Ising model on the fcc lattice, with J₁, J₂, J₄, J₅, J₆ and h

The infinite fcc lattice consists of the integer points (x, y, z) with x + y + z even, with metric R² = x² + y² + z². Each site has a spin σ = ±1, and H = Σ J σᵢσⱼ − Σ h σᵢ, counting each pair once, with couplings labelled by symmetry class.

class | R² | example | pairs per site
1 | 2 | (0,0,0) to (1,1,0) | 6
2 | 4 | (0,0,0) to (2,0,0) | 3
4 | 8 | (0,0,0) to (2,2,0) | 6
5 | 10 | (0,0,0) to (3,1,0) | 12
6 | 12 | (0,0,0) to (2,2,2) | 4

Bound the ground-state energy per site, E₀, for (J₁, J₂, J₄, J₅, J₆, h) = (6, 1, 3, 2, 3, 2), (3, 1, −1, 1, −1, 38), (6, −3, 1, 1, −1, 2) and (3, 2, 1, 1, 1, 86).

With spatial averages M = ⟨σ⟩ and C = ⟨σᵢσⱼ⟩, the energy per site is E = 6J₁C₁ + 3J₂C₂ + 6J₄C₄ + 12J₅C₅ + 4J₆C₆ − hM. An inequality that holds in every state of a small cluster can be averaged over all the cluster's symmetry images. That makes it a linear constraint on these moments in any configuration, periodic or not. Below, a, b, c, … are the values on a cluster's sites, in order, and brackets give the classes of their pairs. Each step adds a constraint that the last optimum violates, and minimizes E again. The steps were picked from a wider search, with the final certificate known.

For (6, 1, 3, 2, 3, 2), E = −2M + 36C₁ + 3C₂ + 18C₄ + 24C₅ + 12C₆. Term by term, E ≥ −95 at the moments (M, C₁, C₂, C₄, C₅, C₆) = (1, −1, −1, −1, −1, −1).
On the pair a (0,0,0), b (2,2,2) [in class 6], L₁ = ⟨(1−a)(1−b)⟩ = 1 − 2M + C₆ ≥ 0. It was −2 at the last optimum; now linear programming gives E ≥ −93 at (0, −1, −1, −1, −1, −1).
On the triangle a (0,0,0), b (3,1,0), c (1,3,0) [bc in class 4; ab, ac in 5], ⟨(a+b+c)²⟩ = 3 + 2C₄ + 4C₅ ≥ 1, as the sum is odd, so L₂ = 1 + C₄ + 2C₅ ≥ 0. It was −2; now E ≥ −69 at (0, −1, −1, −1, 0, −1).
On (0,0,0), (1,1,0), (1,0,1) [all pairs in class 1], (a+b+c)² ≥ 1 gives L₃ = 1 + 3C₁ ≥ 0. It was −2; now E ≥ −45 at (0, −1/3, −1, −1, 0, −1).
On (0,0,0), (2,2,0), (0,0,2) [ac in 2; ab in 4; bc in 6], (a+b+c)² ≥ 1 gives L₄ = 1 + C₂ + C₄ + C₆ ≥ 0. It was −2; now E ≥ −39 at (0, −1/3, 1, −1, 0, −1).
On (0,0,0), (2,0,0), (0,2,0) [ab, ac in 2; bc in 4], (b+c−a)² ≥ 1 gives L₅ = 1 − 2C₂ + C₄ ≥ 0. It was −2; now E ≥ −37 at (0, −1/3, 1/3, −1/3, −1/3, −1).
The certificate is E + 37 = L₁ + 12L₂ + 12L₃ + 5L₄ + L₅ + 6(1 + C₆), in which no term is negative. From above, a search of periodic cells suggests σ = −1 only where 2x + z ≡ 0, 1 mod 4 (4-site cell, chalcopyrite-like order). Per cell 16 of 24, 4 of 12, 16 of 24, 32 of 48 and 16 of 16 pairs are antiparallel, which matches the optimum, so E₀ = −37.
Relative to the ordering energy (a uniformly random configuration’s energy minus this one’s), 37, the gap went 157%, 151%, 86%, 22%, 5.4%, 0, and dropping one constraint reopens it to 5.4% (L₁), 49% (L₂), 65% (L₃), 22% (L₄) or 5.4% (L₅). For general couplings the multipliers are h/2 on L₁, 6J₅ on L₂, 2J₁ on L₃, J₂ + 4J₄ − 4J₅ on L₄, 2J₄ − J₂ − 2J₅ on L₅ and (8J₅ + 8J₆ − 2J₂ − 8J₄ − h)/2 on (1 + C₆). Varying h alone, the proof holds for 0 ≤ h ≤ 14.

For (3, 1, −1, 1, −1, 38), E = −38M + 18C₁ + 3C₂ − 6C₄ + 12C₅ − 4C₆. With L₁ to L₅, E ≥ −69 at (1, −1/3, −1, 1, −1, 1).
On (0,0,0), (1,1,0) [in class 1], L₆ = ⟨(1−a)(1−b)⟩ = 1 − 2M + C₁ ≥ 0. It was −4/3; now E ≥ −45 at (1, 1, −1, 1, −1, 1).
On (0,0,0), (3,1,0) [in class 5], L₇ = ⟨(1−a)(1−b)⟩ = 1 − 2M + C₅ ≥ 0. It was −2; now E ≥ −107/3 at (1/3, −1/3, −1, 1, −1/3, 1).
On the sites of L₄, (a−b+c)² ≥ 1 gives L₈ = 1 + C₂ − C₄ − C₆ ≥ 0. It was −2; now E ≥ −89/3 at (1/3, −1/3, 1, 1, −1/3, 1).
On the tetrahedron a (0,0,0), b (3,1,0), c (3,0,1), d (0,1,1) [ad, bc in 1; ab, ac, bd, cd in 5], ⟨(a+b+c+d−1)²⟩ = 5 − 8M + 4C₁ + 8C₅ ≥ 1, so L₉ = 1 − 2M + C₁ + 2C₅ ≥ 0. It was −2/3; now E ≥ −26 at (1/2, 0, 1, 1, 0, 1).
The certificate is E + 26 = (25/2)L₆ + L₇ + 3L₈ + (11/2)L₉ + 3(1 − C₄) + (1 − C₆). Take σ = −1 only at (0,0,0), with periods (2,0,0), (0,2,0), (0,0,2) (4-site cell, L1₂ order). Per cell 12 of 24, 0 of 12, 0 of 24, 24 of 48 and 0 of 16 pairs are antiparallel, which matches the optimum, so E₀ = −26.
Relative to the ordering energy, 26, the gap went 165%, 73%, 37%, 14%, 0, and dropping one constraint reopens it to 50% (L₆), 3.8% (L₇), 23% (L₈) or 14% (L₉). The simpler choice of σ = −1 only where y ≡ 0 mod 2 (2-site cell, L1₀ order) has moments (0, −1/3, 1, 1, −1/3, 1), so the certificate's nonzero terms are L₆ = 2/3 and L₇ = 2/3, and it lies (25/2)·(2/3) + 2/3 = 9 above the lower bound.

For (6, −3, 1, 1, −1, 2), E = −2M + 36C₁ − 9C₂ + 6C₄ + 12C₅ − 4C₆. With L₁ to L₉, E ≥ −89/3 at (−2/3, −1/3, 1, 1, −1, 1).
On (0,0,0), (3,1,0), (0,1,1) [ac in 1; ab, bc in 5], (a+b+c)² ≥ 1 gives L₁₀ = 1 + C₁ + 2C₅ ≥ 0. It was −4/3; now E ≥ −25 at (0, −1/3, 1/3, −1/3, −1/3, 1).
On the sites of L₄, (a+b−c)² ≥ 1 gives L₁₁ = 1 − C₂ + C₄ − C₆ ≥ 0. It was −2/3; now E ≥ −23 at (0, −1/3, 1, 1, −1/3, 1).
The certificate is E + 23 = 10L₃ + 3L₅ + L₉ + 5L₁₀ + 3L₁₁ + (1 − C₆). Take σ = −1 only where y ≡ 0 mod 2 (2-site cell, L1₀ order). Per cell 8 of 12, 0 of 6, 0 of 12, 16 of 24 and 0 of 8 pairs are antiparallel, which matches the optimum, so E₀ = −23.
Relative to the ordering energy, 23, the gap went 29%, 8.7%, 0, and dropping one constraint reopens it to 87% (L₃), 12% (L₅), 2.9% (L₉), 29% (L₁₀) or 8.7% (L₁₁). As C₅ = −1/3 − (1/6)L₃ + (1/2)L₁₀, any configuration within ε of E₀ has −1/3 − (1/60)ε ≤ C₅ ≤ −1/3 + (1/10)ε.

For (3, 2, 1, 1, 1, 86), E = −86M + 18C₁ + 6C₂ + 6C₄ + 12C₅ + 4C₆. With L₁ to L₁₁, E ≥ −64 at (1, 1, −1, −1, 1, 1).
On (0,0,0), (2,2,0) [in class 4], L₁₂ = ⟨(1−a)(1−b)⟩ = 1 − 2M + C₄ ≥ 0. It was −2; now E ≥ −49 at (1/2, 0, −1, 0, 0, 0).
On (0,0,0), (2,0,0) [in class 2], L₁₃ = ⟨(1−a)(1−b)⟩ = 1 − 2M + C₂ ≥ 0. It was −1; now E ≥ −43 at (1/2, 0, 0, 0, 0, 0).
On a (1,−1,0), b (0,0,0), c (2,0,0), d (1,1,0), e (1,0,1) [ab, ac, ae, bd, be, cd, ce, de in 1; ad, bc in 2], ⟨(a+b+c+d+e−2)²⟩ = 9 − 20M + 16C₁ + 4C₂ ≥ 1, so L₁₄ = 2 − 5M + 4C₁ + C₂ ≥ 0. It was −1/2; now E ≥ −212/5 at (3/5, 1/5, 1/5, 1/5, 1/5, 1/5).
On the cube a (0,0,0), b (2,0,0), c (0,2,0), d (2,2,0), e (0,0,2), f (2,0,2), g (0,2,2), k (2,2,2) [ab, ac, ae, bd, bf, cd, cg, dk, ef, eg, fk, gk in 2; ad, af, ag, bc, be, bk, ce, ck, df, dg, ek, fg in 4; ak, bg, cf, de in 6], ⟨(a+b+c+d+e+f+g+k−5)²⟩ = 33 − 80M + 24C₂ + 24C₄ + 8C₆ ≥ 1, so L₁₅ = 4 − 10M + 3C₂ + 3C₄ + C₆ ≥ 0. It was −3/5; now E ≥ −83/2 at (3/4, 1/2, 1/2, 1/2, 1/2, 1/2).
The certificate is E + 83/2 = (5/2)L₁ + 18L₆ + 12L₇ + (3/2)L₁₂ + (3/2)L₁₃ + (3/2)L₁₅. Take σ = −1 only at (0,0,0), (2,1,1), (1,3,2), (3,2,3), with periods (4,0,0), (0,4,0), (0,0,4) (32-site cell). Per cell 48 of 192, 24 of 96, 48 of 192, 96 of 384 and 32 of 128 pairs are antiparallel, which matches the optimum, so E₀ = −83/2.
Relative to the ordering energy, 83/2, the gap went 54%, 18%, 3.6%, 2.2%, 0, and dropping one constraint reopens it to 9.4% (L₁), 18% (L₆), 25% (L₇), 0.72% (L₁₂), 0.72% (L₁₃) or 2.2% (L₁₅). The simpler choice of σ = −1 only at (0,0,0), with periods (1,1,2), (1,1,−2), (2,−2,0) (8-site cell) has moments (3/4, 1/2, 1/2, 2/3, 1/2, 1/2), so the certificate's nonzero terms are L₁₂ = 1/6 and L₁₅ = 1/2, and it lies (3/2)·(1/6) + (3/2)·(1/2) = 1 above the lower bound.

The searches whose results were kept took 2 s.